Two-dimensional Be³⁺ in a harmonic wire, odd in x: a lower bound from the local energy, built term by term

An electron moves in the xz plane at distance r from a charge 4 fixed at the origin, and at distance ρ from the z axis. A harmonic trap centred on the origin has frequency 0 along z and 2.5 across. E is the lowest level that is odd in x. In atomic units
  H = −∇²/2 + V, with V = 25ρ²/8 − 4/r.
A large variational calculation gives E ≈ −2.38652 (computed), and the continuum for this symmetry starts at 3.75. The task is to prove a lower bound without a basis set.

The configurations are 0 ≤ ρ ≤ r. The lowest state is unique and has no nodes beyond those that its symmetry forces, so it is χ times a function of r and ρ², where χ = x. As ∇²χ = 0, ∇²(χf) = χΔf, where Δf = ∇²f + 2∇χ·∇f/χ. Then, off the axis,
  |∇r|² = 1, |∇ρ|² = 1, ∇r·∇ρ = ρ/r, Δr = 3/r, Δρ = 2/ρ.

The local energy of φ = χ exp(−S) is
  W = Hφ/φ = V + ΔS/2 − |∇S|²/2.
For any state ψ of this form, integration by parts gives ⟨ψ|H − W|ψ⟩ = ∫|∇ψ − ψ∇φ/φ|²/2 ≥ 0, so E ≥ inf W (Barta's inequality). Here S must be finite inside the region. It may have cusps, but no kink across a line, which would add a delta function to W. W is concave in the coefficients of S, so optimizing them is a convex problem with one constraint for each configuration, and only a few constraints are active. Adding a multiple of f to S changes W at the rate Δf/2 − ∇S·∇f. It can raise the best bound by at most its coefficient times the sum of these rates, weighted by the active constraints' Lagrange multipliers. Limits are for ε → 0⁺. Where W diverges, the constraint is that its leading coefficient is not negative, and the rates are those of that coefficient. The rates use the printed coefficients. Multipliers and optimized values are only computed. The multipliers add up to 1, apart from those where W diverges, and negligible ones are left out. “Proved” means that W ≥ the bound, with its denominators cleared, was verified rigorously for all configurations by Bernstein subdivision. Proved bounds are rounded down, and the gaps and their percentages come from the bounds and E as printed.

Start with S = αr, for which
  W = (3α − 8)/(2r) − α²/2 + 25ρ²/8.
With α = 2.67, E ≥ −3.57 is proved, which leaves a gap of 1.2 to the computed E.
At the optimum, the active constraints are:
  (1) r = 0.5, ρ = 0 (along the axis): W = −α²/2 + 3α − 8, multiplier 0.89
  (2) r = 1/ε, ρ = 0 (far away, along the axis): W → −α²/2, multiplier 0.11
Constraint (1) lies on ρ = 0, where
  W = (3α − 8)/(2r) − α²/2.

Each new term comes from a scan of simple ones, with constants sized from the variational wave function. Every candidate in turn is added, with all the coefficients roughly optimized, and one is picked by how much of the gap it closes, with a penalty for a long Δf. The other candidates shown are sampled afterwards, favouring those that gain, but leaving out any that beat it or nearly tie. Pairs of the candidates shown are tried too, though some may be skipped. A pair is kept only if it looks clearly better than those tried that include the term picked and have no tiny coefficient. The search also tries dropping a term that it added earlier, or changing any constant in it. These tries are reported only when they are adopted.

Round 1. About 55 candidates are tried for a term βf, including these:
  f = ρ²/(r(2 + r)), Δf = 6/(r(2 + r)) − 5ρ²/(r³(2 + r)) − 5ρ²/(r²(2 + r)²) + 2ρ²/(r(2 + r)³).
  f = rρ²/(0.5 + r), Δf = 6r/(0.5 + r) + 7ρ²/(r(0.5 + r)) − 9ρ²/(0.5 + r)² + 2rρ²/(0.5 + r)³.
  f = ρ⁴/(r³(0.2 + r)), Δf = 20ρ²/(r³(0.2 + r)) − 21ρ⁴/(r⁵(0.2 + r)) − 5ρ⁴/(r⁴(0.2 + r)²) + 2ρ⁴/(r³(0.2 + r)³).
  f = ρ²/r, Δf = 6/r − 5ρ²/r³.
  f = r²/(0.2 + r²), Δf = 40/(1 + 5r²)³.
  f = ρ⁴/(2 + r)², Δf = 20ρ²/(2 + r)² − 22ρ⁴/(r(2 + r)³) + 6ρ⁴/(2 + r)⁴.
  f = ln(1 + ρ²), Δf = 6/(1 + ρ²) − 4ρ²/(1 + ρ²)².
With all the coefficients optimized again:
  f | rates at (1), (2) | weighted sum | best β | bound
  ρ²/(r(2 + r)) | 2.4, 0 | 2.1 | 0.11 | −3.54
  rρ²/(0.5 + r) | 1.5, 3 | 1.7 | 0.70 | −2.52
  ρ⁴/(r³(0.2 + r)) | 0, 0 | 0 | no gain (meaning under about 1% of what is left to gain)
  ρ²/r | 6, 0 | 5.3 | 0.11 | −3.52
  r²/(0.2 + r²) | −0.88, 0 | −0.78 | no gain
  ρ⁴/(2 + r)² | 0, 0 | 0 | no gain
  ln(1 + ρ²) | 3, 3 | 3 | 0.35 | −2.84
Keep rρ²/(0.5 + r), so that S = αr + βrρ²/(0.5 + r).
With β = 0.7 and α = 2.78, E ≥ −2.529 is proved, which leaves a gap of 0.14.
At the optimum, the active constraints are:
  (1) r = 0.67, ρ = 0.67 (perpendicular to the axis): multiplier 0.61
  (2) r = 0.322, ρ = 0 (along the axis): W = −α²/2 + 750α/161 + 161β/137 − 2000/161, multiplier 0.39
Constraint (1) lies on r = ρ, where
  W = (3α − 8)/(2ρ) + 25ρ²/8 + 13βρ/(2(0.5 + ρ)) − 9βρ²/(2(0.5 + ρ)²) + βρ³/(0.5 + ρ)³ − (α + 3βρ²/(0.5 + ρ) − βρ³/(0.5 + ρ)²)²/2.

Round 2. About 50 candidates are tried for a term γf, including these:
  f = ρ⁴/(r³(2 + r)), Δf = 20ρ²/(r³(2 + r)) − 21ρ⁴/(r⁵(2 + r)) − 5ρ⁴/(r⁴(2 + r)²) + 2ρ⁴/(r³(2 + r)³).
  f = ρ²/(0.2 + r), Δf = 6/(0.2 + r) − 7ρ²/(r(0.2 + r)²) + 2ρ²/(0.2 + r)³.
  f = ρ²/(0.2 + r)², Δf = 6/(0.2 + r)² − 14ρ²/(r(0.2 + r)³) + 6ρ²/(0.2 + r)⁴.
  f = ρ², Δf = 6.
  f = ln(0.5 + r), Δf = 3/(r(0.5 + r)) − 1/(0.5 + r)².
  f = ρ⁴/(0.5 + r)⁴, Δf = 20ρ²/(0.5 + r)⁴ − 44ρ⁴/(r(0.5 + r)⁵) + 20ρ⁴/(0.5 + r)⁶.
  f = ρ⁴/r³, Δf = 20ρ²/r³ − 21ρ⁴/r⁵.
With all the coefficients optimized again:
  f | rates at (1), (2) | weighted sum | best γ | bound
  ρ⁴/(r³(2 + r)) | −1.6, 0 | −0.98 | −0.021 | −2.508
  ρ²/(0.2 + r) | −2.2, 5.7 | 0.88 | 0.016 | −2.515
  ρ²/(0.2 + r)² | −2.2, 11 | 2.9 | 0.014 | −2.499
  ρ² | −1.6, 3 | 0.19 | 0.040 | −2.519
  ln(0.5 + r) | −1.39, 1.55 | −0.24 | −0.14 | −2.488
  ρ⁴/(0.5 + r)⁴ | −0.78, 0 | −0.48 | −0.16 | −2.474
  ρ⁴/r³ | −4.2, 0 | −2.6 | −0.0099 | −2.504
Keep ρ⁴/(0.5 + r)⁴, so that S = αr + βrρ²/(0.5 + r) + γρ⁴/(0.5 + r)⁴.
With γ = −0.16, β = 0.79 and α = 2.76, E ≥ −2.475 is proved, which leaves a gap of 0.088.
At the optimum, the active constraints are:
  (1) r = 0.345, ρ = 0.197 (at 35° to the axis): multiplier 0.52
  (2) r = 0.777, ρ = 0.736 (at 71° to the axis): multiplier 0.48

Round 3. About 50 candidates are tried for a term δf, including these:
  f = ln(0.1 + ρ²), Δf = 6/(0.1 + ρ²) − 4ρ²/(0.1 + ρ²)².
  f = ρ⁴/(0.5 + r)², Δf = 20ρ²/(0.5 + r)² − 22ρ⁴/(r(0.5 + r)³) + 6ρ⁴/(0.5 + r)⁴.
  f = ln(0.2 + r²), Δf = 8/(0.2 + r²) − 4r²/(0.2 + r²)².
  f = r²/(0.5 + r²), Δf = 16/(1 + 2r²)³.
  f = ρ²/(r(0.2 + r)), Δf = 6/(r(0.2 + r)) − 5ρ²/(r³(0.2 + r)) − 5ρ²/(r²(0.2 + r)²) + 2ρ²/(r(0.2 + r)³).
  f = rρ²/(1 + r²), Δf = 6r/(1 + r²) + 7ρ²/(r(1 + r²)) − 20rρ²/(1 + r²)² + 8r³ρ²/(1 + r²)³.
With all the coefficients optimized again:
  f | rates at (1), (2) | weighted sum | best δ | bound
  ln(0.1 + ρ²) | 13, −5.8 | 4.0 | 0.0086 | −2.462
  ρ⁴/(0.5 + r)² | 0.41, −0.68 | −0.11 | no gain
  ln(0.2 + r²) | 4.0, −3.7 | 0.30 | 0.018 | −2.470
  r²/(0.5 + r²) | 1.65, −1.51 | 0.13 | 0.031 | −2.471
  ρ²/(r(0.2 + r)) | 8.8, −1.4 | 3.9 | 0.011 | −2.455
  rρ²/(1 + r²) | 0.889, −1.14 | −0.085 | −0.28 | −2.459
Keep ρ²/(r(0.2 + r)), so that S = αr + βrρ²/(0.5 + r) + γρ⁴/(0.5 + r)⁴ + δρ²/(r(0.2 + r)).
With δ = 0.01, γ = −0.17, β = 0.8 and α = 2.735, E ≥ −2.457 is proved, which leaves a gap of 0.070.
At the optimum, the active constraints are:
  (1) r = 0.395, ρ = 0.319 (at 54° to the axis): multiplier 0.64
  (2) r = 0.8, ρ = 0.8 (perpendicular to the axis): multiplier 0.35
  (3) r = 0.2, ρ = 0.2 (perpendicular to the axis): multiplier 0.01

Round 4. About 50 candidates are tried for a term ηf, including these:
  f = ln(0.2 + r), Δf = 3/(r(0.2 + r)) − 1/(0.2 + r)².
  f = ln(1 + r²), Δf = 8/(1 + r²) − 4r²/(1 + r²)².
  f = ρ²/r.
  f = ln(2 + r), Δf = 3/(r(2 + r)) − 1/(2 + r)².
  f = ρ².
With all the coefficients optimized again:
  f | rates at (1), (2), (3) | weighted sum | best η | bound
  ln(0.2 + r) | 0.0021, −2.3, 8.5 | −0.72 | −0.016 | −2.448
  ln(1 + r²) | 1.2, −1.6, 2.7 | 0.24 | 0.040 | −2.449
  ρ²/r | 1.4, −3.0, −0.36 | −0.16 | −0.033 | −2.452
  ln(2 + r) | 0.26, −0.69, 2.0 | −0.055 | −0.68 | −2.441
  ρ² | 1.43, −2.81, 1.86 | −0.050 | −0.12 | −2.452
Keep ln(2 + r), so that S = αr + βrρ²/(0.5 + r) + γρ⁴/(0.5 + r)⁴ + δρ²/(r(0.2 + r)) + η ln(2 + r).
With η = −0.7, δ = 0.005, γ = −0.11, β = 0.73 and α = 3.042, E ≥ −2.443 is proved, which leaves a gap of 0.056.

In all, S = 3.042r + 0.73rρ²/(0.5 + r) − 0.11ρ⁴/(0.5 + r)⁴ + 0.005ρ²/(r(0.2 + r)) − 0.7 ln(2 + r)
gives E ≥ −2.443. The gap is 4.8% of the first one, and 0.92% of the binding energy. Optimized, all the terms give −2.441, and leaving out one that was added earlier would give:
  without rρ²/(0.5 + r): −3.40
  without ρ⁴/(0.5 + r)⁴: −2.469
  without ρ²/(r(0.2 + r)): −2.467